BH⁵⁺ at a bond length of 0.6: finding a lower bound with a short, complete proof

An electron moves around two fixed nuclei on the z axis: A, of charge 5, at z = −0.3, and B, of charge 1, at z = 0.3. The boron nucleus is A, not B. The electron's distances are a from A and b from B. E is the ground-state energy. In atomic units, without the constant Coulomb energy between A and B,
  H = −∇²/2 + V, with V = −5/a − 1/b.
A large variational calculation gives E ≈ −14.1785 (computed), and the continuum starts at 0. The task is to prove a lower bound without a basis set, and to find an upper bound.

Use the prolate spheroidal coordinates λ = 5(a + b)/3 and μ = 5(a − b)/3, and let p = λ² − μ², so that λ ≥ 1, −1 ≤ μ ≤ 1 and V = 40μ/(3p) − 20λ/p. The lowest state is unique and has no nodes, so it is a function of λ and μ. With Δ = ∇²,
  |∇λ|² = 100(λ² − 1)/(9p), |∇μ|² = 100(1 − μ²)/(9p), ∇λ·∇μ = 0, Δλ = 200λ/(9p), Δμ = −200μ/(9p).

The local energy of φ = exp(−S) is
  W = Hφ/φ = V + ΔS/2 − |∇S|²/2.
For any state ψ of this form, integration by parts gives ⟨ψ|H − W|ψ⟩ = ∫|∇ψ − ψ∇φ/φ|²/2 ≥ 0, so E ≥ inf W (Barta's inequality). Here S must be finite inside the region. It may have cusps, but no kink across a surface, which would add a delta function to W. To be checked by hand, the proof must be short, so allow at most 20 terms in the numerator of W minus a constant, as one fraction in λ and μ. Limits are for ε → 0⁺. Proved bounds are rounded outwards, the window comes from the printed bounds, and its percentage is rounded up.

A beam search adds simple terms to S one at a time, within that limit, with constants sized from the variational calculation. At each step it keeps up to three forms of S, judged by their gap to the computed E and the length of the numerator, and in all it tries about 40. The steps below retrace the start of the winning form, and show in hindsight that all but the last fall short of the final bound. Each new term is compared with others that are picked afterwards, from those that do clearly worse, or from the best few of those that are too long for the search.

Start with S = αλ + βμ, for which
  W = −50α²(λ² − 1)/(9p) − 50β²(1 − μ²)/(9p) + 20(5α − 9)λ/(9p) + 20(6 − 5β)μ/(9p).
A search over simple configurations finds a few that bound inf W from above.
  At λ = 1, μ = ε − 1 (at A), εW tends to C₁ = 50α/9 + 50β/9 − 50/3, which must not be negative.
  At λ = 1.5, μ = 1 (on the axis, 0.15 from B), W is W₁ = −50α²/9 + 40α/3 − 80β/9 − 40/3.
So inf W ≤ W₁ + 8C₁/5 = −50α²/9 + 200α/9 − 40 = −160/9 − 50(α − 2)²/9. Whatever the coefficients, that is at most −17.7.

Some candidates for a term γf, with all the coefficients optimized (computed):
  f | terms in the numerator | best γ | inf W
  μ²/(3 + λ) | 24 | −0.60 | −14.7
  1/λ | 8 | no gain (meaning under about 1% of what is left to gain)
  λμ² | 11 | −0.16 | −15.6
  μ²/λ | 13 | −0.19 | −15.2
  ln(2 − μ) | 11 | 0.83 | −14.3
  μ/λ | 12 | no gain
  μ²/(1 + μ²) | 21 | −0.38 | −15.3
Another candidate within the limit, 1/(2 − μ), does better at this step. But the winning form has f = ln(2 − μ), for which Δf = (200μ/(2 − μ) − 100(1 − μ²)/(2 − μ)²)/(9p), so that S = αλ + βμ + γ ln(2 − μ) and
  W = −50α²(λ² − 1)/(9p) + 20(5α − 9)λ/(9p) + 20(6 − 5β)μ/(9p) + 100γμ/(9p(2 − μ)) − 50γ(1 − μ²)/(9p(2 − μ)²) − 50(1 − μ²)(β − γ/(2 − μ))²/(9p).
A search over simple configurations finds a few that bound inf W from above.
  At λ = 1.25, μ = −0.75 (0.15 from A), W is W₁ = −25α²/8 − 175β²/72 + 175βγ/99 − 350γ²/1089 + 125α/9 + 25β/3 − 3650γ/1089 − 35.
  At λ = 1.5, μ = −1 (on the axis, 0.15 from A), W is W₂ = −50α²/9 + 40α/3 + 80β/9 − 80γ/27 − 104/3.
  At λ = 1.5, μ = −0.5 (0.30 from A), W is W₃ = −125α²/36 − 25β²/12 + 5βγ/3 − γ²/3 + 25α/3 + 25β/9 − 13γ/9 − 55/3.
  At λ = 1.5, μ = 2/3 (0.25 from B), W is W₄ = −50α²/13 − 200β²/117 + 100βγ/39 − 25γ²/26 + 120α/13 − 160β/39 + 55γ/26 − 152/13.
So inf W ≤ 2W₁/5 + 7W₂/50 + 19W₃/50 + 2W₄/25 = −3421α²/936 − 593β²/312 + 19891βγ/12870 − 235111γ²/707850 + 13253α/1170 + 2069β/390 − 4534103γ/2123550 − 17391/650, which is concave. Whatever the coefficients, that is at most −14.27.

Some candidates for a term δf, with all the coefficients optimized (computed):
  f | terms in the numerator | best δ | inf W
  1/λ | 20 | 0.023 | −14.248
  1/(2 − μ) | 17 | −0.91 | −14.270
  μ²/λ | 28 | 0.012 | −14.273
  ln(1 + λ) | 16 | −0.13 | −14.224
The winning form has f = ln(1 + λ), for which Δf = 100/(9(λ² − μ²)), so that S = αλ + βμ + γ ln(2 − μ) + δ ln(1 + λ).
The winning form has one more term, ln(2 + μ), which raises inf W to about −14.194 (computed). But no short proof is found beyond this step, so stop here.
This step's optimum has α ≈ 1.60, β ≈ 1.74, γ ≈ 0.815 and δ ≈ −0.127. To leave room to round the coefficients, aim for E ≥ −14.23. No short proof of that is found, so settle for E ≥ −14.24. The best bound proved along the way is E ≥ −14.23, with S = 8λ/5 + 87μ/50 + 163 ln(2 − μ)/200 − ln(1 + λ)/8, but its proof is not short enough to check by hand.

Round the coefficients to fractions one at a time, optimizing the rest again. Repeat with larger denominators, and keep the shortest proof found. With S = 1.6λ + 1.744μ + 0.82 ln(2 − μ) − 0.126 ln(1 + λ),
  p(V + 14.24) = 356λ²/25 − 20λ + 40μ/3 − 356μ²/25
  pΔS/2 = 160λ/9 − 7λ/(5(1 + λ)) + 7(λ² − 1)/(10(1 + λ)²) − 872μ/45 + 82μ/(9(2 − μ)) − 41(1 − μ²)/(9(2 − μ)²)
  p|∇S|²/2 = 50(8/5 − 63/(500(1 + λ)))²(λ² − 1)/9 + 50(1 − μ²)(218/125 − 41/(50(2 − μ)))²/9
The variables separate, as p(W + 14.24) = F + G with
  F = −20λ/9 + 356λ²/25 − 7λ/(5(1 + λ)) + 7(λ² − 1)/(10(1 + λ)²) − 50(8/5 − 63/(500(1 + λ)))²(λ² − 1)/9
  G = −272μ/45 − 356μ²/25 + 82μ/(9(2 − μ)) − 41(1 − μ²)/(9(2 − μ)²) − 50(1 − μ²)(218/125 − 41/(50(2 − μ)))²/9
Numerically, F is lowest near λ = 1.00, at 11.318, and G near μ = −0.74, at −11.306. As p > 0, it is enough to prove F ≥ 11.31 and G ≥ −11.31.
Clearing the denominators of F,
  N = 45000(1 + λ)(F − 11.31) = 2719 − 4419λ + 1600λ² + 800λ³
Put λ = 1 + w, with w ≥ 0. Then
  N = 700 + 1181w + 4000w² + 800w³
Clearing the denominators of G,
  M = 22500(11.31 + G)(2 − μ)² = 25622 + 11348μ − 76039μ² − 17648μ³ + 59792μ⁴
Put μ = 1 − 2v, with 0 ≤ v ≤ 1. Then
  M = 3075 − 90988v + 919076v² − 1772160v³ + 956672v⁴
    Its terms come closest to cancelling near v = 0.87, so try simple squares, including some that are small there, and choose among them by linear programming:
    = 52(6 − 91v + 98v²)² + 1100(1 − 16v + 15v²)²(1 − v) + 6770v³(6 − 7v)² + (1 − v)³(215 + 6933v + 252690v²)/3 + 94/3 + 62v³/3 + 65v⁴
In the final forms, every term is a product of squares and of factors that are nonnegative in the allowed ranges, so W ≥ −14.24 everywhere, and E ≥ −14.24.

For an upper bound, try ψ = P exp(−S), with S = αλ and P a polynomial. With the parameters optimized (computed), a constant polynomial gives −10.2307. Add up to three more terms, one at a time, for as long as each closes at least 5% of the gap to the computed E and leaves the working short.
For the first of them, 10 candidates are tried. The best, and a few of those that do clearly worse, would give:
  μ³: −11.8735
  λ²μ²: −10.3145
  μ⁴: −10.3645
  μ: −13.0748
Keep μ.
The other nine are tried for the next term, and are listed in the same way:
  λ²: −13.0749
  μ⁴: −13.8600
  μ²: −14.0464
  λμ²: −13.9377
Keep μ².
The other eight are tried for the next term, and are listed in the same way:
  λ²μ²: −14.0464
  μ⁴: −14.0496
  μ³: −14.1704
Keep μ³.

Take S = 14λ/9 and P = 11 − 15μ + 13μ² − 6μ³. By the variational principle E ≤ ⟨WP² + |∇P|²/2⟩/⟨P²⟩, where ⟨X⟩ is the mean of X with weight exp(−2S). Here
  W = V + ΔS/2 − |∇S|²/2 = 20(490 − 99λ + 486μ − 490λ²)/(729p)
  P² = 121 − 330μ + 511μ² − 522μ³ + 349μ⁴ − 156μ⁵ + 36μ⁶
  |∇P|²/2 = 50(225 − 780μ + 991μ² − 156μ³ − 892μ⁴ + 936μ⁵ − 324μ⁶)/(9p)
The volume element is proportional to λ² − μ², with μ from −1 to 1 and λ from 1 to ∞. Every integrand is then a polynomial times exp(−kλ), and the integrals Aₙ of λⁿ exp(−kλ) obey Aₙ = A₀ + nAₙ₋₁/k.
With the exact means, ⟨P²⟩ ≈ 317.2717 and ⟨WP² + |∇P|²/2⟩ ≈ −4495.744, which proves E ≤ −14.1700.

Together, −14.24 ≤ E ≤ −14.1700, a window of 0.07. The continuum starts at 0, so the state is bound, and the window is at most 0.50% of its binding energy.